Replacing the long-range repulsion in a C₁₂H₁₂ hydrocarbon with one hexagon by a short-range lower bound

The molecule is C₁₂H₁₂, with the SMILES C=CC=C1C=CC(=C)C(C=C)=C1. Its 12 carbons, numbered in that order, have one π orbital each, and the 12 bonds are 1–2–…–8, 9–10–11, 4–12, 7–9 and 9–12. The Hamiltonian is H = −t Σ hᵢⱼ + U Σ nᵢ↑nᵢ↓ + Σ Vᵢⱼ(nᵢ − 1)(nⱼ − 1), where hᵢⱼ = Σσ (c†ᵢσ cⱼσ + h.c.) hops along a bond. Here t = 2.4 eV and U = 11.26 eV. The geometry is idealized as flat, with bonds of 1.4 Å, regular rings, radial bonds from the rings and 120° angles in the chains; 1–2–3–4, 2–3–4–12 and 7–9–10–11 are trans. The last sum has each pair of atoms once. At r Å apart, Vᵢⱼ is Ohno's form U/√(1 + (Ur/14.4)²) rounded to 0.01 eV, which at the shortest distances gives 7.59 eV at 1.40 Å, 5.25 eV at 2.425 Å and 4.68 eV at 2.80 Å.

E₀ is the lowest energy of this finite Pariser–Parr–Pople model with 12 π electrons. How much of the repulsion can a short-range model keep, while staying below it as an operator?

Bounds are rounded outwards (lower ones down, upper ones up), and the uniform repulsion W is rounded down. Errors come from the printed numbers.

Up to one-body terms the repulsion is ½Σᵢⱼ Vᵢⱼnᵢnⱼ, with Vᵢᵢ = U. Some of its rows are:
atom 1: 11.26, 7.59, 5.25, 3.67, 3.28, 2.51, 2.20, 1.82, 2.31, 1.95, 1.92, 2.87
atom 2: 7.59, 11.26, 7.59, 5.25, 4.68, 3.28, 2.77, 2.20, 2.87, 2.31, 2.20, 3.67
atom 3: 5.25, 7.59, 11.26, 7.59, 5.25, 3.67, 3.28, 2.51, 3.67, 2.87, 2.77, 5.25
atom 4: 3.67, 5.25, 7.59, 11.26, 7.59, 5.25, 4.68, 3.28, 5.25, 3.67, 3.28, 7.59
atom 5: 3.28, 4.68, 5.25, 7.59, 11.26, 7.59, 5.25, 3.67, 4.68, 3.28, 2.77, 5.25
atom 6: 2.51, 3.28, 3.67, 5.25, 7.59, 11.26, 7.59, 5.25, 5.25, 3.67, 2.87, 4.68

Put xᵢ = nᵢ − 1, so that Σxᵢ = 0; all eigenvalues below are on such neutral vectors. If V − W is positive semidefinite on them, dropping ½x·(V − W)x can only lower the energy. This is Onsager's argument, and it leaves the repulsion W and a one-body potential. The simpler model's ground state, tried in the full H, also gives an upper bound. A uniform on-site W can be as large as V's least eigenvalue, 1.657 eV, whose charge pattern is (0.02, −0.08, 0.16, −0.39, 0.30, −0.29, 0.44, −0.14, −0.48, 0.23, −0.10, 0.35). With W = 1.65 eV, the dropped term's mean in H's numerical ground state is spread over V's eigenvectors as follows.

eigenvalue v | ⟨x²⟩ along it | ½(v − 1.65)⟨x²⟩
1.657 | 0.7552 | 0.003
2.147 | 0.5933 | 0.147
2.640 | 0.6135 | 0.304
2.906 | 0.5515 | 0.346
3.699 | 0.5448 | 0.558
4.340 | 0.4517 | 0.608
5.834 | 0.2767 | 0.579
7.105 | 0.1802 | 0.491
10.789 | 0.1545 | 0.706
13.393 | 0.0773 | 0.454
20.079 | 0.0627 | 0.578

A small semidefinite program then chooses, for each of three ranges, a W that is positive semidefinite on neutral vectors and makes that mean nearly least, and V − W ⪰ 0 is checked exactly after rounding. The longest-ranged W is not shown. The table has each entry where some W isn't 0.

atom or pair | V | W on-site | W up to one bond
1 | 11.26 | 5.87 | 7.54
2 | 11.26 | 0.15 | 4.50
3 | 11.26 | 3.89 | 3.36
4 | 11.26 | 0.15 | 4.22
5 | 11.26 | 2.04 | 5.15
6 | 11.26 | 2.89 | 4.15
7 | 11.26 | 0.15 | 3.47
8 | 11.26 | 5.48 | 5.43
9 | 11.26 | 1.15 | 4.17
10 | 11.26 | 1.02 | 4.88
11 | 11.26 | 4.40 | 6.16
12 | 11.26 | 2.78 | 3.82
1–2 | 7.59 | 0 | 2.70
2–3 | 7.59 | 0 | 0.69
3–4 | 7.59 | 0 | 1.29
4–5 | 7.59 | 0 | 1.55
4–12 | 7.59 | 0 | 1.28
5–6 | 7.59 | 0 | 1.75
6–7 | 7.59 | 0 | 1.01
7–8 | 7.59 | 0 | 1.21
7–9 | 7.59 | 0 | 1.28
9–10 | 7.59 | 0 | 1.33
9–12 | 7.59 | 0 | 1.18
10–11 | 7.59 | 0 | 2.18

Each interacting model's energy is certified by Barta's inequality in Lieb's cone of spin-reflection-positive states, in about 8.5 s. The best determinant found, which breaks spin symmetry with |n↑ − n↓| up to 0.68, gives −23.819 eV, which is 1.674 eV above the last row's upper bound. Errors are measured from that bound, as shares of this correlation energy.

W | largest eigenvalue of V − W | dropped term's mean in H's state | Σ⟨nᵢ↑nᵢ↓⟩ in the simpler model | E₀ ≥ | E₀ ≤ | lower bound's error
none (Hartree) | 20.08 | 8.289 | 3.00 | −35.911 | −22.723 | 622%
uniform on-site | 18.43 | 4.774 | 2.64 | −31.255 | −24.068 | 344%
on-site | 17.78 | 3.470 | 2.40 | −29.589 | −24.651 | 245%
up to one bond | 12.79 | 1.605 | 2.30 | −27.289 | −25.240 | 107%
up to two bonds | 8.83 | 0.939 | 2.22 | −26.495 | −25.420 | 60%
all of V | 0.00 | 0.000 | 2.13 | −25.494 | −25.493 | –

Cutting V off in the fluctuations x, while keeping the one-body potential, isn't safe. Taking U alone or U and the bonds' Vᵢⱼ as W leaves least eigenvalues of −9.60 and −11.23 eV in V − W, and gives energies of about −14.652 and −34.701 eV, the first of which is above E₀.